Lower bounds from smaller clusters, for charges (+4, +1, −2, −3) of masses (1, 1, 1, 1) in a plane

Four point charges move in a continuous plane, with H = Σ pᵢ²/2mᵢ + Σᵢ<ⱼ qᵢqⱼ/rᵢⱼ and ħ = 1. Particles 1 to 4 have charges +4, +1, −2, −3 and masses 1, 1, 1, 1. E is the bottom of the spectrum, at zero total momentum. Labels such as 13 name groups of particles. Bound E by splitting H.

Bounds are rounded outwards (lower ones down, upper ones up). Gaps, and percentages of them, come from the printed numbers.

If H is split into pieces, E is at least the sum of their ground energies. An attraction −g/r with kinetic energy νk²/2, where the momentum k is conjugate to the separation, has the ground energy −2g²/ν. An isolated pair has ν = 1/mᵢ + 1/mⱼ:
attracting pairs | g | ν | energy alone
13 | 8 | 2 | −64
14 | 12 | 2 | −144
23 | 2 | 2 | −4
24 | 3 | 2 | −9

Drop the repulsions (12, 34) and divide each particle's kinetic energy equally among its attractions. Rounded down, the pairs get ν₁₃ = ν₁₄ = ν₂₃ = ν₂₄ = 1, so E ≥ −2[64/1 + 144/1 + 4/1 + 9/1] = −442.00. Better, particle 1 gives 0.2 to 13 and 0.8 to 14; 2 gives 0.4 to 23 and 0.6 to 24; 3 gives all to 13; 4 gives all to 14. Then ν₁₃ = 1.2; ν₁₄ = 1.8; ν₂₃ = 0.4; ν₂₄ = 0.6, and E ≥ −2[64/1.2 + 144/1.8 + 4/0.4 + 9/0.6] ≥ −316.67.

At zero total momentum p₁ can be eliminated, and any combination Σcₙpₙ with cⱼ − cᵢ = 1 (and c₁ = 0) is conjugate to the separation of i and j. A semidefinite program picks
k₁₃ = 0.41p₂ + p₃ + 0.2p₄, ν₁₃ = 1.716
k₁₄ = 0.49p₂ + 0.35p₃ + p₄, ν₁₄ = 1.916
k₂₃ = −0.78p₂ + 0.22p₃ − 0.03p₄, ν₂₃ = 0.704
k₂₄ = −0.89p₂ − 0.09p₃ + 0.11p₄, ν₂₄ = 1.023
To three decimals, Σνk² is 1.987p₂² + 1.993p₃² + 1.998p₄² + 1.987p₂·p₃ + 1.992p₂·p₄ + 1.998p₃·p₄, and twice the kinetic energy is 2p₂² + 2p₃² + 2p₄² + 2p₂·p₃ + 2p₂·p₄ + 2p₃·p₄. Unrounded, the latter minus the former is positive semidefinite. So E ≥ −2[64/1.716 + 144/1.916 + 4/0.704 + 9/1.023] ≥ −253.87.

A triple can also keep part of a repulsion. Each takes a positive part of the kinetic form, which fixes its three ν (rounded here, with their shares of the isolated values; the rest of each is spent in triples that lack that pair). Its energy is at least inf (hφ)/φ for its Hamiltonian h and any φ > 0 (Barta). Here log φ is a polynomial of 255 terms in compactified distances, and Bernstein expansions verify the infimum. With optimized shares:
134: potential −7.36/r₁₃ − 9.72/r₁₄ + 6/r₃₄, with ν₁₃ = 1.756 (88%), ν₁₄ = 1.613 (81%), ν₃₄ = 1.470 (74%). Its pair 14 alone would have −117.1, and the triple is above −126.228.
123: potential −0.64/r₁₃ − 2/r₂₃ + 1.08/r₁₂, with ν₁₃ = 0.2321 (12%), ν₂₃ = 1.3294 (66%), ν₁₂ = 0.5798 (29%). Its pair 23 alone would have −6.018, and the triple is above −6.123.
124: potential −2.28/r₁₄ − 3/r₂₄ + 2.92/r₁₂, with ν₁₄ = 0.3865 (19%), ν₂₄ = 0.9382 (47%), ν₁₂ = 0.4367 (22%). Its pair 14 alone would have −26.90, and the triple is above −27.639.
No attraction goes to 234. So E ≥ −126.228 − 6.123 − 27.639 ≥ −159.99.

From above, 200 correlated Gaussians give E ≤ −156.78, in ball arithmetic. Relative to that energy:
pieces | E ≥ | gap | seconds
pairs, equal shares | −442.00 | 182% | –
pairs, tuned shares | −316.67 | 102% | –
pairs, mixed momenta | −253.87 | 62% | 0.04
triples | −159.99 | 2.0% | 110
Thus −159.99 ≤ E ≤ −156.78, from the row for triples. Triples close 97% of the gap that pairs leave.

The rest is uncertified. The triples' own trial energies add up to −158.71, so up to about 40% of their gap comes from bounding them, and the rest from the splitting. With the repulsions dropped, the best triples would give about −248. In the Gaussian state the repulsion is 10.9 (12) and 41.3 (34), or 54% of the pairs' gap of 97.09. Each triple's mean in that state exceeds its bound. The last column is the loss, relative to |E|, of the best splitting without that triple and its copies.
triple | mean | excess, over all copies | loss without it
134 | −125.148 | 1.080 | 40%
123 | −5.274 | 0.849 | 1.7%
124 | −26.362 | 1.277 | 6.5%

The relaxations' optimal ⟨1/r⟩, beside the Gaussian state's:
pairs | coupling | pairs' optimum | triples' optimum | Gaussians
12 | +4 | dropped | 3.2 | 2.73
13 | −8 | 18.6 | 9.4 | 9.41
14 | −12 | 25.1 | 23 | 23.0
23 | −2 | 11.4 | 4.7 | 3.21
24 | −3 | 11.7 | 4.1 | 2.87
34 | +6 | dropped | 6.7 | 6.88